Weighted clusters for the spin-1/2 J–Q model on a bond-depleted face-centred cubic lattice, J = (1, 0.6), Q = 5

Spins 1/2 sit on an infinite face-centred cubic lattice with 1/3 of its bonds removed. Its 3D cell has three sites (A1 to A3), and A2(0,−1,0) is A2 shifted by (0,−1,0) cells. Each cell's twelve bonds form two symmetry classes:
class 1, J₁ = 1: A1–A2, A1–A2(0,−1,0), A1–A3(−1,0,1), A1–A3(0,−1,1), A2–A3, A2–A3(−1,0,0) (making a connected net)
class 2, J₂ = 0.6: A1–A1(0,1,0), A1–A1(1,−1,0), A2–A2(1,0,0), A2–A2(0,1,0), A3–A3(1,0,0), A3–A3(1,−1,0) (making sheets)
H = Σ J Sᵢ·Sⱼ − Q Σ R counts each bond once, with Q = 5 and ħ = 1. Each cell has a term R on the rings A1–A1(0,1,0)–A3(0,0,1)–A3(−1,0,1), A1–A1(1,−1,0)–A2(1,−1,0)–A2(0,−1,0) and A2–A2(0,1,0)–A3(−1,1,0)–A3. On a ring 1–2–3–4, R = Π₁₂Π₃₄ + Π₁₄Π₂₃, with the singlet projector Πᵢⱼ = 1/4 − Sᵢ·Sⱼ. Bound the ground-state energy per site, e.

Bounds are rounded outwards (lower ones down, upper ones up). Unless stated otherwise, gaps and percentages come from the printed numbers.

Let c₁, c₂ be the means of ⟨S·S⟩ over each class and r that of ⟨R⟩ over the rings. Then e = 2c₁ + 1.2 c₂ − 5r. One bond has S·S = −3/4, 1/4 at total spin 0, 1, with levels −0.75, 0.25 in class 1; −0.45, 0.15 in class 2. R lies between 0 and 3/2. Term by term, e ≥ −2 × 0.75 − 2 × 0.45 − 7.5 = −9.9000.

Any state bounds e from above. These repeat a unit along the given cell vectors, perhaps with commuting or disjoint gates on top, so that interval arithmetic can evaluate them on the infinite lattice.
optimized unit | repeated by | e ≤
twelve unentangled spins | (2,0,0) (1,0,−1) (0,2,0) | −2.175 + 10⁻⁶
one 12-site cluster | (2,0,0) (0,2,0) (0,0,1) | −2.7218
one 12-site cluster joined by three 4-site gates | (2,0,0) (0,2,0) (0,0,1) | −2.8454

For Anderson's cluster bound, spread one cell's total couplings, 6 for c₁, 3.6 for c₂ and −15 for r, over the matching terms in a cluster, to make an operator W. Averaged over its symmetry copies, ⟨W⟩ = 3e in the ground state, so e ≥ λ/3 for its lowest eigenvalue λ. The weights can be tuned, and other terms added with weights that cancel over equivalent places, since neither changes that average. These are six of 47 clusters tried with tuned weights, each the best trade-off of bound and simplicity in its size range, except V, picked as a weaker contrast:
I, a triangle with three of its 16 neighbours: A1, A2, A1(0,1,0), A1(−1,1,0), A2(−1,0,0), A2(0,1,0)
II, a triangle with five of its 16 neighbours: A1, A2, A1(0,1,0), A1(−1,1,0), A2(−1,0,0), A3(−1,0,1), A3(0,0,1), A1(1,0,0)
III, a triangle with eight of its 16 neighbours: A1, A2, A1(0,1,0), A1(−1,1,0), A2(−1,0,0), A3(−1,0,1), A3(0,0,1), A1(1,0,0), A1(1,−1,0), A3(0,−1,1), A2(1,0,0)
IV, a triangle with nine of its 16 neighbours and one further site: A1, A2, A1(0,1,0), A1(−1,1,0), A2(−1,0,0), A3(−1,0,1), A3(0,0,1), A1(1,0,0), A1(1,−1,0), A3(0,−1,1), A2(0,−1,0), A2(1,0,0), A2(1,−1,0)
V, a class-2 square with eight of its 20 neighbours and one further site: A1, A1(0,1,0), A1(1,0,0), A1(1,−1,0), A1(1,1,0), A1(2,−1,0), A1(2,0,0), A2, A3(0,−1,1), A2(0,−1,0), A3(−1,0,1), A3(0,0,1), A2(1,−1,0)
VI, a triangle with eleven of its 16 neighbours: A1, A2, A1(0,1,0), A1(−1,1,0), A2(−1,0,0), A3(−1,0,1), A3(0,0,1), A1(1,0,0), A1(1,−1,0), A3(0,−1,1), A1(−1,2,0), A3(−1,1,1), A2(0,−1,0), A2(1,0,0)

The table has certified lower bounds on e, with the number of free weights in brackets. The gap is from a row's best bound to the best trial state's energy, relative to 2.2204, that state's depth below the infinite-temperature energy −0.625.
cluster | sites | bonds by class | equal weights | tuned weights | added pair terms | added four-site terms | gap | seconds
I | 6 | 4+4 | −8.6812 | −5.2931 (6) | none free | none free | 110% | <0.1
II | 8 | 7+5 | −6.4753 | −4.8203 (11) | −4.8171 (18) | −4.7835 (63) | 87% | 0.3
III | 11 | 10+9 | −5.3248 | −4.1430 (19) | −4.0778 (40) | not run | 56% | 1
IV | 13 | 13+12 | −5.4687 | −3.9524 (26) | −3.8670 (62) | not run | 46% | 10
V | 13 | 10+12 | −6.4056 | −4.5755 (9) | −4.3983 (24) | not run | 70% | 3
VI | 14 | 13+13 | −5.2500 | −3.9941 (26) | −3.9283 (70) | not run | 49% | 14
On IV, tuned weights close 58% of the gap from −5.4687 and added pair terms 3.3%. The 11 sites of III beat the 13 of V by 0.3205.

Number the sites of V from 1 to 13. Each row's terms share its weight evenly.
for | terms | equal weight | mean in a ground state of that W | tuned weight
c₁ | 1–8, 1–9 | 1.2 | 0.162 | 8.2
c₁ | 1–10, 1–11 | 1.2 | −0.350 | −2.4
c₁ | 2–8, 4–9 | 1.2 | −0.239 | 2.4
c₁ | 2–12, 4–13 | 1.2 | −0.517 | −4.4
c₁ | 3–12, 3–13 | 1.2 | −0.027 | 2.2
c₂ | 1–2, 1–4 | 0.6 | −0.320 | 3.4
c₂ | 2–3, 3–4 | 0.6 | 0.017 | 4.9
c₂ | 3–5, 3–6 | 0.6 | −0.498 | 2
c₂ | 5–7, 6–7 | 0.6 | −0.500 | 0
c₂ | 8–10, 9–11 | 0.6 | −0.245 | 1.6
c₂ | 10–13, 11–12 | 0.6 | −0.479 | −8.3
r | 1–2–12–11, 1–4–13–10 | −15 | 1.123 | −15
Equal weights let c₁ be −0.517 on 2–12 but 0.162 on the equivalent 1–8. Tuning gives these two terms the weights −2.2 and 4.1, and both means become −0.133 in a mixture of the tuned W's lowest states. For total Sᶻ = 1/2, 3/2, 5/2, 7/2, 9/2, W's lowest levels are −13.7266, −13.7266, −13.7262, −12.7570, −10.0906, and no other sector goes below the least of them. With these rounded weights, interval Cholesky factorization proves W ≥ −13.7267, so e ≥ −4.5756. The table's −4.5755 comes from a separate certificate, with the weights tuned to seven decimals.

That optimum still tells apart operators that the lattice makes equivalent. Added terms equalize the sets (a), (b) and (c) in turn, each the best of up to four tried, using six of the 15 further free weights.
set | added terms | mean just before its turn | weight
(a) | S·S on 1–3 | 0.053 | −0.14
(a) | S·S on 2–5, 4–6 | 0.102 | 0.96
(a) | S·S on 3–7 | 0.159 | 0.94
(a) | S·S on 8–13, 9–12 | −0.012 | −1.76
(b) | S·S on 2–4 | 0.053 | −0.55
(b) | S·S on 5–6 | 0.229 | 0.55
(c) | S·S on 2–11, 4–10 | 0.175 | 1.63
(c) | S·S on 3–8, 3–9 | 0.075 | −1.11
(c) | S·S on 5–12, 6–13 | 0.052 | −0.52
The twelve earlier weights are now 8.03, −1.86, 2.15, −5.19, 2.87, 2.57, 4.81, 3.42, 0.61, 1.04, −8.85, −15. With this rounding, W ≥ −13.4078, so e ≥ −4.4693, a gain of 0.1063. With unrounded weights, the three steps bring 44%, 18% and 38% of the gain. The table's −4.3983 comes from a separate certificate, with all 24 free weights tuned to seven decimals.

The best lower bound is the table's entry for IV with added pair terms, whose certificate isn't printed. So −3.8670 ≤ e ≤ −2.8454, which is 0.6704 to 1.6920 below the unentangled state's −2.175.
uncertified mean | optimum of cluster IV | best trial state | difference × coefficient in e
c₁ | −0.1099 | −0.0698 | 0.0802
c₂ | −0.2890 | −0.2604 | 0.0343
r | 0.6601 | 0.4787 | 0.9070
The last column adds up to 1.0215, which differs from cluster IV's gap of 1.0216 owing to rounding.

Retuning cluster IV, without added terms, at other values of Q gives these bounds, beside its uncertified means:
Q | e ≥ | c₁ | c₂ | r
2 | −1.9420 | −0.14 | −0.28 | 0.67
3 | −2.6104 | −0.13 | −0.29 | 0.67
4 | −3.2809 | −0.13 | −0.29 | 0.67
6 | −4.6246 | −0.12 | −0.29 | 0.67
7 | −5.2971 | −0.12 | −0.29 | 0.67
9 | −6.6429 | −0.12 | −0.29 | 0.67
Used as a trial state at another Q, the original ground state has energy e + (−r)(Q − 5), which can't be below that row's bound. Since e ≤ −2.8454, Q = 9 gives r ≤ (−6.6429 + 2.8454)/(−4) ≤ 0.950 and Q = 2 gives r ≥ (−1.9420 + 2.8454)/3 ≥ 0.301.